Enclosing the natural occupation numbers of sarcosine

Sarcosine, C₃H₇NO₂, has the SMILES CNCC(=O)O, whose order numbers its heavy atoms. The conformer taken has these (x, y, z) in Å: C1 (−0.52, 0.43, 1.66), N2 (0.69, −0.12, 1.05), C3 (0.45, −0.79, −0.21), C4 (0.13, 0.14, −1.38), O5 (0.32, 1.34, −1.38), O6 (−0.36, −0.53, −2.44), H on C1 (−1.08, 1.13, 1.02), H on C1 (−0.25, 0.95, 2.59), H on C1 (−1.19, −0.40, 1.94), H on N2 (1.35, 0.63, 0.89), H on C3 (1.33, −1.37, −0.50), H on C3 (−0.37, −1.52, −0.10), H on O6 (−0.50, 0.13, −3.15). Ĥ is the Coulomb Hamiltonian of 36 electrons (12 more are frozen) in 19 orbitals: 7a² 8a² 9a² 10a² 11a² 12a² 13a² 14a² 15a² 16a² 17a² 18a² 19a² 20a² 21a² 22a² 23a² 24a² of Hartree–Fock (RHF) in cc-pVDZ, and the lowest of the 13 virtual combinations closest to the STO-3G space. Its rounded integrals define a finite-basis problem, not the continuum one. Energies are in mEh, with totals counted from E(RHF) = −321.888 Eh. The Fock levels are 7a −1467 (46% on O6), 8a −1361 (47% on O5), 9a −1212 (50% on N2), 10a −995 (29% on C3), 11a −892 (32% on H), 12a −806 (31% on O6), 13a −704 (50% on O5), 14a −703, 15a −671 (24% on C3), 16a −624 (36% on O6), 17a −603 (26% on C1), 18a −591 (28% on O6), 19a −559 (28% on H), 20a −520 (36% on H), 21a −514 (44% on H), 22a −479 (58% on O5), 23a −457 (70% on O5), 24a −380 (70% on N2) and 25a 252 (61% on C4). Percentages are uncertified weights of orbitals on atoms (all H together) and, below, of vectors in excitations i → a of the RHF determinant (only the largest are listed).

ψ is the lowest of 190 ¹A states (in C₁), and n₁ ≥ … ≥ n₁₉ are the eigenvalues of its spin-summed one-electron density matrix. Given sharp floors L under its energy and β under the next level, bound them from the energies E and occupations of trial states φ: the normalized Møller–Plesset wavefunctions through a given order. Bounds are rounded outwards. Widths are taken from the printed bounds; other table entries, intermediate steps and diagnostics use unrounded values.

The margin (±) from Weyl's inequality is rounded up.

The second ¹A level (82% 23a → 25a), rounded down, is β = 248. A verified Cholesky factorization of Ĥ − β plus a rank-one term proves that only ψ lies below it (this step needs the whole matrix, and is not timed below). A converged Temple bound gives L ≈ −22.196. By Eckart, the angle between φ and ψ has sin²θ ≤ (E − L)/(β − L). Half of any orbital's occupation is a probability, sin²α, and no measurement separates two states by more than their angle, so α moves by at most θ. By min–max this holds for each n_k.

Order 2 lies 0.60862 above L, so θ ≤ arcsin √(0.60862/270.196) ≈ 0.04748. Its n₁₉ = 0.0307 has α = 0.1243, so ψ's lies between 2 sin²(0.1243 − θ) and 2 sin²(0.1243 + θ), in [0.011, 0.059]. Its n₁₈ = 1.9736 has α = 1.4557, so ψ's lies between 2 sin²(1.4557 − θ) and 2 sin²(1.4557 + θ), in [1.947, 1.991]. Weyl's inequality with the trace distance gives only n₁₉ = 0.0307 ± 0.0950, which does not even prove it positive. The last column divides by the uncertified true n₁₉ = 0.0417.
φ | dimension | ms to find φ | E − L | θ ≤ | true θ (uncertified) | n₁₈ of φ | of ψ | n₁₉ of φ | of ψ | width/n₁₉
RHF | 1 | <0.1 | 22.2 | 0.291 | 0.15 | 2 | [1.835, 2] | 0 | [0, 0.165] | 4.0
order 1 | 190 | 0.2 | 3.03 | 0.107 | 0.067 | 1.9852 | [1.927, 2] | 0.0186 | [0, 0.082] | 2.0
order 2 | 190 | 0.3 | 0.609 | 0.0475 | 0.032 | 1.9736 | [1.947, 1.991] | 0.0307 | [0.011, 0.059] | 1.2
order 3 | 190 | 0.3 | 0.125 | 0.0215 | 0.015 | 1.9677 | [1.956, 1.978] | 0.0367 | [0.026, 0.050] | 0.58
order 4 | 190 | 0.4 | 0.0246 | 0.00954 | 0.0066 | 1.9649 | [1.959, 1.970] | 0.0395 | [0.034, 0.045] | 0.26
order 6 | 190 | 0.4 | 0.000789 | 0.00171 | 0.0012 | 1.9630 | [1.9620, 1.9639] | 0.0413 | [0.0403, 0.0423] | 0.048

With order 6's θ ≤ 0.00171, the largest occupations are:
occupation | φ's natural orbital | in φ | α | in ψ
n₁, n₂, n₃, n₄, n₅, n₆, n₇ | degenerate | 2.0000 | 1.5708 | [1.999992, 2]
n₈ | 23% 13a | 2.0000 | 1.5702 | [1.999989, 2]
n₉ | 24% 10a | 2.0000 | 1.5690 | [1.999975, 2]
n₁₀ | 45% 8a | 2.0000 | 1.5687 | [1.999970, 2]
n₁₁ | 18% 7a | 2.0000 | 1.5678 | [1.999955, 1.999997]
n₁₂ | 30% 14a | 2.0000 | 1.5659 | [1.999911, 1.999980]
n₁₃ | 64% 23a | 1.9999 | 1.5651 | [1.999889, 1.999968]
n₁₄ | 50% 20a | 1.9999 | 1.5640 | [1.999854, 1.999948]
n₁₅ | 24% 13a | 1.9997 | 1.5576 | [1.99955, 1.99974]
n₁₆ | 38% 16a | 1.9983 | 1.5417 | [1.99810, 1.99851]
n₁₇ | 29% 13a | 1.9980 | 1.5393 | [1.99779, 1.99823]

Between 0.02 and 1.98, a common rule for choosing active orbitals, lie n₁₈ to n₁₉, and provably no others. Lowering L by 0.1 would widen n₁₉ to [0.031, 0.054], by 1 to [0.013, 0.083] and by 10 to [0, 0.216].

Varying C4–O6 (moving its two sides rigidly), with new orbitals, order 6 gives:
C4–O6 | E − L | β − L | θ ≤ | n₁₈ of φ | of ψ | n₁₉ of φ | of ψ
1.20 Å | 0.000518 | 299 | 0.00132 | 1.9725 (22a) | [1.9719, 1.9732] | 0.0329 (25a) | [0.0322, 0.0337]
1.35 Å | 0.000789 | 270 | 0.00171 | 1.9630 (22a) | [1.9620, 1.9639] | 0.0413 (25a) | [0.0403, 0.0423]
1.60 Å | 0.000901 | 249 | 0.00191 | 1.9529 (22a) | [1.9516, 1.9541] | 0.0507 (25a) | [0.0495, 0.0520]
1.80 Å | 0.000906 | 243 | 0.00194 | 1.9500 (19a) | [1.9487, 1.9512] | 0.0537 (25a) | [0.0525, 0.0551]
2.20 Å | 0.00629 | 116 | 0.00738 | 1.8433 (24a) | [1.835, 1.852] | 0.1638 (25a) | [0.155, 0.173]

So n₁₉ rises at each step from 1.20 Å to 2.20 Å.